The third Pᵉ level of three bosons on a centre of charge 18, by projecting the repulsion

Three identical spinless bosons of unit mass and charge −1 move around a fixed charge Z = 18. In the continuum and in atomic units, H = Σᵢ(pᵢ²/2 − 18/rᵢ) + Σᵢ<ⱼ 1/rᵢⱼ. The sector Pᵉ has L = 1 and even parity, with multiplets at E₁ ≤ E₂ ≤ …. Enclose E₃.

Bounds and ranges are rounded outwards (lower ends down, upper ends up), with the blocks' levels rounded down. The shares kept and each step's gap come from the printed numbers.

Without repulsion the orbitals lie at −162/n², and Pᵉ begins with 1s2p3p at −220.5; 1s2p4p at −212.625; 1s2p5p at −208.98; 1s2p6p at −207. So E₃ ≥ −208.98. As Z → ∞ the third level becomes 1s2p5p. The hydrogenic Slater integrals of 1s2p5p, in units of Z, are F⁰ = 59/243, G¹ = 112/2187 for 1s2p; F⁰ = 0.03949, G¹ = 0.002787 for 1s5p; F⁰ = 0.03648, F² = 0.004795, G⁰ = 0.001446, G² = 0.001906 for 2p5p.

For a projector P on pair functions, Cauchy–Schwarz gives 1/r₁₂ ≥ P(P r₁₂ P)⁻¹P (Bazley). With a single function this replaces ⟨1/r₁₂⟩ by 1/⟨r₁₂⟩. At Z = 18 the three pairs of 1s2p5p Pᵉ are:
pair | number | ⟨1/r₁₂⟩ | ⟨r₁₂⟩ | share kept
1s2p P° | 1 | F⁰ + G¹/3 = 4.678 | 0.2838 | 75%
1s5p P° | 1 | F⁰ + G¹/3 = 0.7275 | 2.030 | 68%
2p5p Pᵉ | 1 | F⁰ − F²/5 − G⁰ + G²/5 = 0.6202 | 2.053 | 79%
Summed over pairs, that keeps 4.50 of a repulsion of 6.03.

Let P cover all pairs from 1s, 2p–5p, so that a boson outside this set feels no repulsion. Lower all omitted orbitals of each l to the first of them, written for instance ≥6p (Fox). This comparison Hamiltonian splits into blocks. The inner block, with all three in the set, has six states, starting at −213.767, −207.133 and −204.129. The others have infinitely degenerate levels. Here are the lowest few, one for each symmetry of the core, which is named by its largest component:
1s2p P° + ≥6p: −198.734 − 162/36 ≥ −203.234
1s + ≥3d, ≥3d: −162.000 − 162/9 − 162/9 ≥ −198.000
No such block undercuts −204.129, so E₃ ≥ −204.129.

Next we add hydrogenic shells or compact orbitals r^(l+j) exp(−14.4r), j = 0, 1, …, whose one-boson levels are also replaced by lower bounds. Compact (1,1) means one s and one p in all. At each step E₃ lies above the lesser of the two block columns, and below full CI in the same orbitals, all verified in interval arithmetic. Gaps are relative to 5.804, the best CI energy's rise above −208.98, and times leave out the integrals and the other moves.
step | added | states | inner block's third level | lowest other block | CI | gap | seconds | other moves tried, and their gaps
1 | 1s, 2p–5p | 6 | −204.129 | P° + ≥6p at −203.234 | −202.846 | 22% | 0.05 | –
2 | compact (1,1) | 20 | −203.670 | P° + ≥6p at −202.810 | −202.930 | 13% | 0.01 | 6p: 18%
3 | compact (2,2,1) | 81 | −203.459 | P° + ≥6p at −202.641 | −202.991 | 8.1% | 0.02 | 6p: 8.8%
4 | 6p | 112 | −203.409 | P° + ≥7p at −201.448 | −203.134 | 4.7% | 0.03 | compact (3,3,2,1): 5.9%; 3d: 8.0%
5 | compact (3,3,2,1) | 280 | −203.334 | P° + ≥7p at −201.400 | −203.149 | 3.2% | 0.1 | 7p: 4.2%; 3d: 4.7%
6 | compact (5,4,3,2) | 615 | −203.290 | P° + ≥7p at −201.371 | −203.160 | 2.2% | 0.1 | 7p: 2.8%; 3d: 3.1%
7 | compact (7,6,5,4,3) | 2271 | −203.246 | P° + ≥7p at −201.341 | −203.171 | 1.3% | 0.3 | 7p: 2.0%; 3d: 2.2%
8 | 7p | 2538 | −203.243 | P° + ≥8p at −200.566 | −203.175 | 1.2% | 0.3 | 3d: 1.3%
9 | 8p | 2823 | −203.242 | P° + ≥9p at −200.034 | −203.176 | 1.1% | 0.3 | 3d: 1.1%
Thus −203.242 ≤ E₃ ≤ −203.176, from step 9.

These diagnostics are uncertified, and use unrounded values. The last CI state's repulsion of 5.58 comes mainly from the pair symmetries below. The fourth column is the share that the projection misses in each step's own CI state. The last is how far the third inner level, whichever state that then is, falls if this symmetry's repulsion is dropped.
symmetry | pairs | repulsion | missed at steps 1–9 | fall
P° | 2.00 | 5.02 | 21%, 7.1%, 4.1%, 3.6%, 2.4%, 1.8%, 1.2%, 1.2%, 1.2% | 5.13
Pᵉ | 1.00 | 0.561 | 20%, 10%, 5.5%, 2.3%, 1.1%, 0.74%, 0.46%, 0.44%, 0.43% | 0.570
In all 0.061 is missed, 96% of it in P° pairs, against a last gap of 0.066. Traces aside, the CI state (in brackets, the inner block's) has 1.000 (1.000) s and 2.000 (2.000) p bosons, and in unscreened orbitals it includes 88.8% (89.1%) 1s2p5p, 6.7% (6.4%) 1s2p6p, 2.5% (2.5%) 1s2p4p and 0.63% (0.59%) 1s2p7p.

A core with L = 0 and even parity can't couple with a free boson to Pᵉ. The Pᵉ continuum starts at the lowest P° level of two bosons, which a separate calculation puts in [−197.979, −197.977]. So E₃ is bound by 5.197 to 5.265. Step 9's other eigenvalues put E₁ in [−212.714, −212.640] and E₂ in [−206.212, −206.142]. With the inner block's next level in place of its third, the lower bound on E₄ first clears −203.176 at step 2, with −202.810, and reaches −201.643 at step 9, which proves E₄ − E₃ ≥ 1.533.

Beyond first order, Δ = E₃ + (129/200)Z² − 0.33474Z lies in [−0.288, −0.221]. Projection and CI at other charges give:
Z = 6 (1s, 2p–7p, 3d–4d + 25 compact): E₃ in [−21.445, −21.432], Δ in [−0.234, −0.220]
Z = 10 (1s, 2p–7p, 3d + 25 compact): E₃ in [−61.404, −61.373], Δ in [−0.252, −0.220]